Casimir inequalities for the spin-(3/2, ½, ½, ½) Heisenberg orthogonal-dimer chain

Each cell n ∈ ℤ has spins aₙ, bₙ, cₙ and dₙ of lengths 3/2, ½, ½ and ½ (ħ = 1), and

H = Σₙ [aₙ·bₙ + aₙ·cₙ + bₙ·dₙ + cₙ·dₙ + 2 (bₙ·cₙ + dₙ·aₙ₊₁)].

Bound the ground-state energy per cell, e, in exact rationals by adding angular momenta.

Bounds and percentage ranges are rounded outwards (lower ends down, upper ends up). The gap and percentages come from the printed bounds.

Averaged over n, let x = ⟨aₙ·bₙ + aₙ·cₙ⟩/2, y = ⟨bₙ·dₙ + cₙ·dₙ⟩/2, z = ⟨bₙ·cₙ⟩ and u = ⟨dₙ·aₙ₊₁⟩, so that e = 2x + 2y + 2z + 2u. A block here is two groups of spins, with one coupling inside each and one between them. The pairs in a group of total length A add up to [A(A + 1) − Σs(s + 1)]/2, and groups of lengths A ≥ B have a scalar product in [−B(A + 1), AB]. A block's lowest level, averaged over its images under the lattice's symmetries, is a linear inequality on the means, and a linear program combines these.

Single bonds give x ≥ −5/4, y ≥ −3/4, z ≥ −3/4 and u ≥ −5/4, so e ≥ −5/2 − 3/2 − 3/2 − 5/2 = −8.

Blocks of three spins:
- (a₁ + b₁ + c₁)² ≥ 3/4 (spin ½ or more) puts its three pairs' sum at or above (3/4 − 15/4 − 2×3/4)/2, so 2x + z ≥ −9/4 (the last optimum had −13/4).
- With b₁ + c₁ of length 0 or 1, 2 a₁·(b₁ + c₁) + 5 b₁·c₁ is at least 0 − 15/4 = −15/4 or −5 + 5/4 = −15/4, so 4x + 5z ≥ −15/4 (was −35/4).
- d₁·(c₁ + a₂) ≥ −½×(2 + 1), so y + u ≥ −3/2 (was −2).
Then e = (1/3)(2x + z) + (1/3)(4x + 5z) + 2(y + u) ≥ −3/4 − 5/4 − 3 = −5. An optimal point is x = −5/4, y = −1/4, z = 1/4, u = −5/4. Such blocks of four, five or six gain nothing in x, y, z and u alone.

All two-group blocks of up to six among seven consecutive spins (ordered a₁, b₁, c₁, d₁, a₂, …), with 16 unknowns, stay at −5.

From above, take products of blocks in which two groups at full length are coupled to their least total spin. The projection theorem gives the moments, and a bond between blocks has their product. Periods of 1 and 2 cells were searched.
- Single spins, repeated every two cells: point a₁, d₁, b₂, c₂ up and b₁, c₁, a₂, d₂ down. Then x = −3/4, y = −1/4, z = 1/4 and u = −3/4, so e ≤ −3.
- Pairs, repeated every cell: couple b₁ with c₁ to a singlet, so that ⟨b₁·c₁⟩ = −3/4; couple a₂ with d₁ to total spin 1, pointing up, so that ⟨d₁·a₂⟩ = −5/4, ⟨aᶻ₂⟩ = 5/4 and ⟨dᶻ₁⟩ = −1/4. Then x = 0, y = 0, z = −3/4 and u = −5/4, so e ≤ −4.
- Up to five spins, repeated every cell: couple d₁ + b₂ + c₂ (spin 3/2) with a₂ to a singlet, so that, for example, ⟨d₁·a₂⟩ = −5/4. Then x = −5/4, y = 0, z = 1/4 and u = −5/4, so e ≤ −9/2 = −4.5.

Numerically, weighted clusters of 10 spins certify e ≥ −4.6502 (0.2 s for the best cluster tried), and a matrix-product state of bond dimension 32 certifies e ≤ −4.6405 (1 s). The gap between the rational bounds −5 and −9/2 is 0.500, about 11% of |e| ≈ 4.6405. By the numerical bounds, the rational lower bound's own error is 69 to 72% of that gap.

The matrix-product state has x = −1.219, y = −0.144, z = 0.250 and u = −1.207 (uncertified). Its excess over −5 is the sum of each inequality's slack times its multiplier:

inequality | slack | multiplier | product
2x + z ≥ −9/4 | 0.062 | 1/3 | 0.021
4x + 5z ≥ −15/4 | 0.124 | 1/3 | 0.041
y + u ≥ −3/2 | 0.149 | 2 | 0.298

These products, from the rounded means, add up to 0.360.

With coupling J on the z and u bonds, e = 2x + 2y + Jz + Ju. Other blocks then matter too:
- b₁·(a₁ + d₁) ≥ −½×(2 + 1), so x + y ≥ −3/2.
- With b₁ + c₁ of length 0 or 1, (a₁ + d₁)·(b₁ + c₁) + 3 b₁·c₁ is at least 0 − 9/4 = −9/4 or −3 + 3/4 = −9/4, so 2x + 2y + 3z ≥ −9/4.
- (b₁ + c₁ + d₁)² ≥ 3/4 (spin ½ or more) puts its three pairs' sum at or above (3/4 − 3×3/4)/2, so 2y + z ≥ −3/4.

J | optimal x, y, z, u | e ≥
0 to 3 | −5/4, −1/4, 1/4, −5/4 | −3 − J
3 to 4 | 0, 0, −3/4, −5/4 | −2J

The trial state that gave −4 now has energy −2J, so it is a ground state for 3 ≤ J ≤ 4.